A ladder of bounds on the lowest ¹A′, ³A′ and ³A″ levels of Be₂H⁷⁺ (isosceles triangle with apex angle 120°, R = 0.8 bohr)

Two electrons move in the continuum around fixed nuclei: Be(1) and H are each a distance R from Be(2), at an angle of 120°, where R = 0.8. In atomic units Ĥ = h₁ + h₂ + 1/r₁₂, with h = −∇²/2 − 4/r_Be(1) − 4/r_Be(2) − 1/r_H. Energies omit the nuclear repulsion, 4/0.8 + 16/0.8 + 4/1.3856 ≈ 27.887. The point group is Cs, with Be(1) at (0.49, 0, 0), Be(2) at (−0.30, −0.12, 0) and H at (−0.80, 0.50, 0). In each of the sectors ¹A′ (totally symmetric), ³A′ and ³A″ (transforming like z), the levels are E₀ ≤ E₁ ≤ …, with each multiplet counted once. Enclose E₀.

Bounds are rounded outwards (lower ones and ρ down, upper ones up). Percentage gaps come from the printed numbers.

The simplest bound unites the centres. With the hydrogen-like g_A = −∇²/2 − 9/r_A, h = (4/9)g_Be(1) + (4/9)g_Be(2) + (1/9)g_H, so dropping the repulsion and filling each g's shells gives at least −81 for singlets (1s²) and −50.625 for triplets (1s 2s). The states of h below −3.36 are counted by the eigenvalues above 1 of its Birman–Schwinger kernel. Expanding that in 1518 Sturmians, with a bound on the rest, shows that eigenvalue number 14 is at most 0.955, so there are only 13: 9×a′ + 4×a″. Gaussian orbitals |i⟩ approximate those, and 5×a′ + 2×a″ more allow for correlation. Bounds on their residuals prove h ≥ Σ eᵢ|i⟩⟨i| − 3.36(1 − P), where P projects on all 20. These are the main ones used below, with their radius about the centre of charge, their mean inverse distance from each kind of centre (which shows where they sit) and their e:

orbital | √⟨r²⟩ | ⟨1/r_Be(1)⟩ | ⟨1/r_Be(2)⟩ | ⟨1/r_H⟩ | e
1a′ | 0.508 | 2.44 | 2.95 | 1.03 | −15.131
2a′ | 0.618 | 3.04 | 2.56 | 0.98 | −12.227
3a′ | 0.902 | 1.17 | 1.38 | 1.32 | −7.167
1a″ | 0.897 | 1.25 | 1.33 | 0.87 | −6.904
4a′ | 1.2 | 0.96 | 1.27 | 1.11 | −5.942
5a′ | 1.1 | 1.28 | 1.12 | 0.98 | −5.166
2a″ | 1.3 | 0.99 | 0.96 | 0.81 | −4.458
3a″ | 1.5 | 0.77 | 0.81 | 0.72 | −3.922

¹A′ has 14·15/2 (a′⊗a′) + 6·7/2 (a″⊗a″) = 126 configurations. ³A′ has 14·13/2 (a′⊗a′) + 6·5/2 (a″⊗a″) = 106 configurations. ³A″ has 14·6 (a′⊗a″) = 84 configurations. Without repulsion a configuration has its bare energy, the sum of its e. A state with an electron outside P is only known to lie above −15.131 − 3.36 = −18.491, a ceiling on every bound from these orbitals. Bazley's projection restores part of the repulsion: by Cauchy–Schwarz, 1/r₁₂ is at least the operator that is (Q r₁₂ Q)⁻¹ on a set Q of configurations and 0 elsewhere, so that replacement lowers every level.

Alone in Q, a configuration is lifted by 1/⟨r₁₂⟩, which is less than its true ⟨1/r₁₂⟩, while the others stay at their bare energies. The lowest few are:

sector | configuration | bare | ⟨r₁₂⟩ | bare + 1/⟨r₁₂⟩ | ⟨1/r₁₂⟩
¹A′ | (1a′)² | −15.131 − 15.131 = −30.262 | 0.6460 | −28.71 | 2.08
¹A′ | 1a′ 2a′ | −15.131 − 12.227 = −27.358 | 0.5232 | −25.45 | 2.61
¹A′ | (2a′)² | −12.227 − 12.227 = −24.454 | 0.7537 | −23.13 | 1.97
¹A′ | 1a′ 3a′ | −15.131 − 7.167 = −22.298 | 0.9214 | −21.21 | 1.41
³A′ | 1a′ 2a′ | −15.131 − 12.227 = −27.358 | 0.9087 | −26.26 | 1.23
³A′ | 1a′ 3a′ | −15.131 − 7.167 = −22.298 | 1.021 | −21.32 | 1.14
³A′ | 1a′ 4a′ | −15.131 − 5.942 = −21.073 | 1.222 | −20.25 | 0.961
³A′ | 1a′ 5a′ | −15.131 − 5.166 = −20.297 | 1.171 | −19.44 | 1.02
³A″ | 1a′ 1a″ | −15.131 − 6.904 = −22.035 | 1.004 | −21.04 | 1.16
³A″ | 1a′ 2a″ | −15.131 − 4.458 = −19.589 | 1.291 | −18.81 | 0.920
³A″ | 2a′ 1a″ | −12.227 − 6.904 = −19.131 | 1.015 | −18.15 | 1.16
³A″ | 1a′ 3a″ | −15.131 − 3.922 = −19.053 | 1.461 | −18.37 | 0.795

With Q made of all configurations of the lowest orbitals (16 s in all), each sector's first two levels are bounded as follows:

orbitals | size of Q in ¹A′ | E₀ ≥ | E₁ ≥ | size of Q in ³A′ | E₀ ≥ | E₁ ≥ | size of Q in ³A″ | E₀ ≥ | E₁ ≥
1 | 1 | −28.714 | −27.358 | 0 | −27.358 | −22.298 | 0 | −22.035 | −19.589
2 | 3 | −28.618 | −25.434 | 1 | −26.258 | −22.298 | 0 | −22.035 | −19.589
3 | 6 | −28.608 | −25.431 | 3 | −26.257 | −21.317 | 0 | −22.035 | −19.589
4 | 7 | −28.602 | −25.431 | 3 | −26.257 | −21.317 | 3 | −21.039 | −19.589
6 | 16 | −28.564 | −25.394 | 10 | −26.233 | −21.301 | 5 | −21.026 | −19.589
9 | 31 | −28.555 | −25.343 | 22 | −26.217 | −21.291 | 14 | −21.013 | −19.053
13 | 55 | −28.549 | −25.341 | 42 | −26.217 | −21.263 | 36 | −20.985 | −18.812
16 | 88 | −28.485 | −25.250 | 72 | −26.178 | −21.249 | 48 | −20.978 | −18.811
20 | 126 | −28.440 | −25.130 | 106 | −26.160 | −21.215 | 84 | −20.934 | −18.761

For a normalized ψ of K symmetrized correlated Gaussians, λ = ⟨Ĥ⟩ is an upper bound and r = (Ĥ − λ)ψ is the residual. If λ < ρ ≤ E₁, then (Ĥ − E₀)(Ĥ − ρ) ≥ 0, which gives Temple's E₀ ≥ λ − ‖r‖²/(ρ − λ). Even with half its kinetic energy, h is certified to stay above −24. So with T the electrons' kinetic energy and any s > 0, Ĥ + c ≥ (T + s)/2 for c = 48 + s/2. Dividing the product by Ĥ + c discounts the residual's short wavelengths, and gives the weighted bound E₀ ≥ λ − μ(ρ + c)/(ρ − λ) for a certified μ ≥ 2⟨r|(T + s)⁻¹|r⟩. Both norms are rounded up far enough to cover the rounding of λ.

¹A′ has ρ = −25.13, s = 10 and c = 53:

K | λ | ‖r‖² | μ | Temple's bound | weighted bound | seconds
4 | −27.790 | 120 | 0.881 | −73.0 | −37.021 | 0.3
8 | −28.181 | 87.1 | 0.313 | −56.8 | −31.041 | 0.5
16 | −28.291 | 56.6 | 0.0788 | −46.2 | −28.986 | 1.1
32 | −28.320 | 26.7 | 0.0124 | −36.69 | −28.429 | 2.3
64 | −28.3252 | 11.8 | 0.00169 | −32.02 | −28.3400 | 5.6
128 | −28.32579 | 4.71 | 0.000168 | −29.80 | −28.32726 | 16
256 | −28.325841 | 1.65 | 1.97×10⁻⁵ | −28.843 | −28.326013 | 47

In the last row ρ − λ = 3.195841, so the weighted bound subtracts 1.97×10⁻⁵·27.87/3.195841 ≤ 0.000172.

³A′ has ρ = −21.215, s = 10 and c = 53:

K | λ | ‖r‖² | μ | Temple's bound | weighted bound | seconds
4 | −25.785 | 133 | 0.662 | −54.9 | −30.390 | 0.2
8 | −26.031 | 89.3 | 0.193 | −44.6 | −27.305 | 0.4
16 | −26.112 | 51.8 | 0.0465 | −36.7 | −26.414 | 1.0
32 | −26.1314 | 20.2 | 0.00699 | −30.25 | −26.1766 | 2.3
64 | −26.13406 | 8.91 | 0.000832 | −27.95 | −26.13944 | 5.9
128 | −26.134358 | 3.65 | 9.16×10⁻⁵ | −26.877 | −26.134950 | 16
256 | −26.1343881 | 1.53 | 1.48×10⁻⁵ | −26.446 | −26.1344838 | 46

In the last row ρ − λ = 4.9193881, so the weighted bound subtracts 1.48×10⁻⁵·31.785/4.9193881 ≤ 0.0000957.

³A″ has ρ = −18.761, s = 10 and c = 53:

K | λ | ‖r‖² | μ | Temple's bound | weighted bound | seconds
4 | −20.616 | 65.4 | 0.468 | −55.9 | −29.255 | 0.2
8 | −20.812 | 44.2 | 0.150 | −42.4 | −23.317 | 0.4
16 | −20.882 | 26.8 | 0.0398 | −33.6 | −21.525 | 1.0
32 | −20.898 | 12.7 | 0.00853 | −26.85 | −21.035 | 2.3
64 | −20.9020 | 6.89 | 0.00173 | −24.13 | −20.9297 | 5.8
128 | −20.90267 | 2.38 | 0.000395 | −22.02 | −20.90899 | 18
256 | −20.90280 | 1.57 | 8.18×10⁻⁵ | −21.636 | −20.90411 | 65

In the last row ρ − λ = 2.14180, so the weighted bound subtracts 8.18×10⁻⁵·34.239/2.14180 ≤ 0.00131.

Here are the lower bounds together. In brackets is each one's gap to the best upper bound, relative to the ionization energy (the ion's ground energy, from a separate trial function, less this level's upper bound: −15.129 + 28.325 = 13.196 for ¹A′, −15.129 + 26.134 = 11.005 for ³A′, −15.129 + 20.902 = 5.773 for ³A″).

method | ¹A′ | ³A′ | ³A″
united centres | −81 (399%) | −50.625 (223%) | −50.625 (515%)
bare | −30.262 (15%) | −27.358 (11%) | −22.035 (20%)
Bazley, one configuration | −28.714 (2.9%) | −26.258 (1.1%) | −21.039 (2.4%)
Bazley, 20 orbitals | −28.440 (0.87%) | −26.160 (0.23%) | −20.934 (0.54%)
Temple | −28.843 (3.9%) | −26.446 (2.8%) | −21.636 (13%)
weighted | −28.326013 (0.0013%) | −26.1344838 (0.00087%) | −20.90411 (0.023%)
E₀ ∈ | [−28.326013, −28.325841] | [−26.1344838, −26.1343881] | [−20.90411, −20.90280]

³A′ − ¹A′ is in [2.1913572, 2.1916249], and the first row whose bound on ³A′ proves that order is "bare". ³A″ − ¹A′ is in [7.421731, 7.423213], and the first row whose bound on ³A″ proves that order is "bare". Adding at least 27.886 for the centres puts ¹A′ above −0.441, at least 15.559 above separated ground-state Be³⁺ + Be³⁺ + H⁺ (−8 − 8 = −16). Adding at least 27.886 for the centres puts ³A′ above 1.751, at least 17.751 above separated ground-state Be³⁺ + Be³⁺ + H⁺. The lowest triplet is ³A′, as the same methods give ³A″ ≥ −20.90411. The last trial functions have these means, which are not bounds (Σ runs over the electrons, and equivalent centres are averaged):

state | kinetic energy | r₁₂ | 1/r₁₂ | Σ1/r_Be(1) | Σ1/r_Be(2) | Σ1/r_H
¹A′ | 14.207 | 0.719 | 1.801 | 4.969 | 5.607 | 2.030
³A′ | 18.264 | 0.930 | 1.202 | 5.438 | 5.459 | 2.015
³A″ | 11.107 | 1.06 | 1.094 | 3.638 | 4.169 | 1.875